Seven quantum particles joined as a network of 9 bonds: bounds from springs

Seven distinguishable particles of mass 1 move in the three-dimensional continuum at zero total momentum. They are bonded along 12, 13, 15, 16, 23, 34, 47, 56, 67, and H = Σpᵢ²/2mᵢ + Σ_bonds v(r), with ħ = 1. Bound the ground-state energy E for v = −1/r and v = r⁶.

Bounds are rounded outwards (lower ones down, upper ones up), and the constants in their formulas in the safe direction. Percentages come from the printed numbers.

If the kinetic energy is at least Σap², with each p conjugate to its bond, then E is at least the sum of the lowest levels e(a) of ap² + v. The naive split divides each particle's 1/2m equally among its bonds. Any springs kr²/2 on the bonds give a split that wastes nothing: if their ground state has ⟨r²⟩ = (3/2)D on a bond, then a = kD²/2 and p = Σₗ⟨rₗ·r⟩pₗ/⟨r²⟩ (optimized Hall–Post). In the tables D, a and e are rounded down in turn, and sums count each bond of a row. For k = 1 the normal modes' z = ω² solve (z³ − 8z² + 19z − 13)(z³ − 10z² + 29z − 21) = 0, and are 1.09, 1.20, 2.55, 3.71, 4.25, 5.20, so Σω = ΣD ≈ 10.00.
bonds | naive a | D | a
12, 15 | 1/8 + 1/4 = 3/8 | 1.08652 | 0.59026
13, 16 | 1/8 + 1/6 = 7/24 | 1.01599 | 0.51611
23, 56 | 1/4 + 1/6 = 5/12 | 1.11026 | 0.61633
34, 67 | 1/6 + 1/4 = 5/12 | 1.18159 | 0.69807
47 | 1/4 + 1/4 = 1/2 | 1.21513 | 0.73827

For v = −1/r, scaling gives e(a) = −0.25/a. The best springs obey k ∝ 1/D^(3/2), solved by iteration (0.06 s) and rounded.
bond | naive e | e at k = 1 | tuned k | D | a | e
12 (×2) | −0.6667 | −0.4236 | 0.89 | 1.1520 | 0.5905 | −0.4234
13 (×2) | −0.8572 | −0.4844 | 1 | 1.0656 | 0.5677 | −0.4404
23 (×2) | −0.6000 | −0.4057 | 0.83 | 1.2042 | 0.6017 | −0.4155
34 (×2) | −0.6000 | −0.3582 | 0.61 | 1.4801 | 0.6681 | −0.3742
47 | −0.5000 | −0.3387 | 0.54 | 1.6067 | 0.6970 | −0.3587
Summing over bonds gives E ≥ −5.9478 (naive), −3.6825 (k = 1) and −3.6657 (tuned k). Parabolas α + 0.0602 kr²/2 that touch v lie above it, so envelope theory gives Σα + (3/2)Σω ≤ −4.8875 + 13.2817 × √0.0602, and E ≤ −1.6287. A Gaussian with variances sD has ⟨H⟩ ≤ 3.3205/s − 6.4278/√s, so E ≤ −3.1107 at s = 1.07. Write it as exp(−ρ²/4s). Any function of this hyperradius ρ sees at most −0.73789∇² − 26.115/ρ in 18 dimensions, the operator that reproduces those terms, so E ≤ −3.1980.
Thus −3.6657 ≤ E ≤ −3.1980. Relative to the best upper bound, the three splits fall short by 86%, 15% and 15%, and the envelope misses by 49%. Tuning the springs closes 3% of the gap left at k = 1.

For v = r⁶, scaling gives e(a) ≥ 4.33859 a^(3/4). The best springs obey k ∝ D², solved by iteration (0.06 s) and rounded.
bond | naive e | e at k = 1 | tuned k | D | a | e
12 (×2) | 2.079 | 2.9216 | 0.89 | 1.15667 | 0.59535 | 2.9405
13 (×2) | 1.721 | 2.6418 | 0.81 | 1.09840 | 0.48862 | 2.5355
23 (×2) | 2.250 | 3.0179 | 0.91 | 1.17269 | 0.62571 | 3.0523
34 (×2) | 2.250 | 3.3133 | 0.97 | 1.20856 | 0.70839 | 3.3500
47 | 2.579 | 3.4554 | 1 | 1.22435 | 0.74951 | 3.4948
Summing over bonds gives E ≥ 19.179 (naive), 27.2446 (k = 1) and 27.2514 (tuned k). Parabolas α + 4.5 kr²/2 that touch v lie below it, so envelope theory gives Σα + (3/2)Σω ≥ −10.112 + 14.312 × √4.5, and E ≥ 20.248. A Gaussian with variances sD has ⟨H⟩ ≤ 3.5781/s + 1505.4 s³, so E ≤ 28.437 at s = 0.168. Functions of its hyperradius see at most −0.79514∇² + 0.19008 ρ⁶ in 18 dimensions, so E ≤ 28.093.
Thus 27.2514 ≤ E ≤ 28.093. Relative to the best upper bound, the three splits fall short by 32%, 3.0% and 3.0%, and the envelope misses by 28%. Tuning the springs closes under 1% of the gap left at k = 1.